Two fermions and an impurity in a one-dimensional trap

Two identical fermions A of mass 2 and an atom B of mass 1 move on a continuous line, each in a harmonic trap with ħ = ω = 1. Pairs repel by gδ(x − x′), with g(AB) = 3. E is the third level of odd parity of the internal motion, without the centre of mass's ½.

Bounds are rounded outwards (lower ones down, upper ones up). Gaps come from the printed numbers.

In mass-scaled coordinates this is a plane oscillator, where a pair of reduced mass μ makes a δ line of strength γ = g√μ: 3√(2/3) = 2.4495 for AB. Each ordering fills a wedge of angle φ, with cos²φ = 1 × (2/3)/2² = 1/6 (65.905°) for AAB and cos²φ = (2/3) × (2/3)/1² = 4/9 (48.190°) for ABA. Free levels are 2, 4, 4, 6, 6, 6, 8, 8, …, and hard cores on all three pairs give 3 + 180°/65.905° in AAB, so 4 ≤ E ≤ 5.732.

In the free states with (2, 1) and (0, 3) quanta along and across AA, √π V = 2 × 2.4495 × [[25/144, 0.2606], [0.2606, 0.6134]] ≈ [[0.851, 1.277], [1.277, 3.005]], with eigenvalues 0.257 and 3.599, so first order estimates 4 + 3.599/√π = 6.031, beyond even the hard-core value.

Weinstein weakens each line by letting it act on only n Hermite modes. With G their free resolvent, each negative eigenvalue of 1/γ + G(ε) is a level lifted above ε. Take ε = 4.5 and the mode x exp(−x²/2), which leaves 3 for the motion across. On one line G = Γ(−1.25)/2Γ(−0.75) = −0.405587. Between lines whose directions differ by θ, √π G = Σⱼ C(2j, j) 4⁻ʲ cos²ʲ⁻¹θ (cos²θ − 2j sin²θ)/(2j + 2 − ε):
AB and the other AB, θ = 180° − 48.190°: −√(4/9) × [−1/2.5 + (1/3)/0.5 − (8/27)/1.5 − (130/729)/3.5 − (70/729)/5.5 + …], so the whole series gives G = 0.003810.
On the normalized difference of the AB modes, 1/γ + G = 0.408248 − 0.405587 − 0.003810 ≈ −0.0011. Of three free levels under 4.5, two can stay, so E ≥ 4.5. At 4.55, 0.038 lifts zero of three, too few.

Rayleigh–Ritz with polynomials in each wedge's polar coordinates gives upper bounds. Gaps are relative to the shift from 4, about 1.12.
n | trial functions | lower | upper | gap | time
1 | hard cores | 4.50 | 5.74 | 111% | 50 ms
2 | hard cores | 5.05 | 5.74 | 62% | 50 ms
4 | 40 | 5.1182 | 5.1204 | 0.20% | 60 ms
8 | 84 | 5.12011 | 5.12033 | 0.020% | 70 ms
16 | 180 | 5.120295 | 5.120324 | 0.0026% | 0.13 s
32 | 288 | 5.1203190 | 5.1203234 | 0.00039% | 0.29 s
So 5.1203190 ≤ E ≤ 5.1203234.

The same methods enclose the other low levels of this symmetry.
level | free | bounds (lower at n = 8) | all cores hard
lowest | 2 | [3.208452, 3.208506] | 1 + 180°/65.905° ≈ 3.731 in AAB
second | 4 | [4.176561, 4.176568] | 1 + 180°/48.190° ≈ 4.735 in ABA
fourth | 6 | [6.140842, 6.140857] | 1 + 360°/65.905° ≈ 6.462 in AAB
fifth | 6 | [6.226937, 6.226945] | 3 + 180°/48.190° ≈ 6.735 in ABA
sixth | 6 | [7.05176, 7.05230] | 5 + 180°/65.905° ≈ 7.731 in AAB

Scaling all couplings:
g(AB) | lower at n = 16 | upper
0.3 | 4.1899435 | 4.1899438
1.5 | 4.739072 | 4.739084
6 | 5.436902 | 5.436940
30 | 5.685893 | 5.685921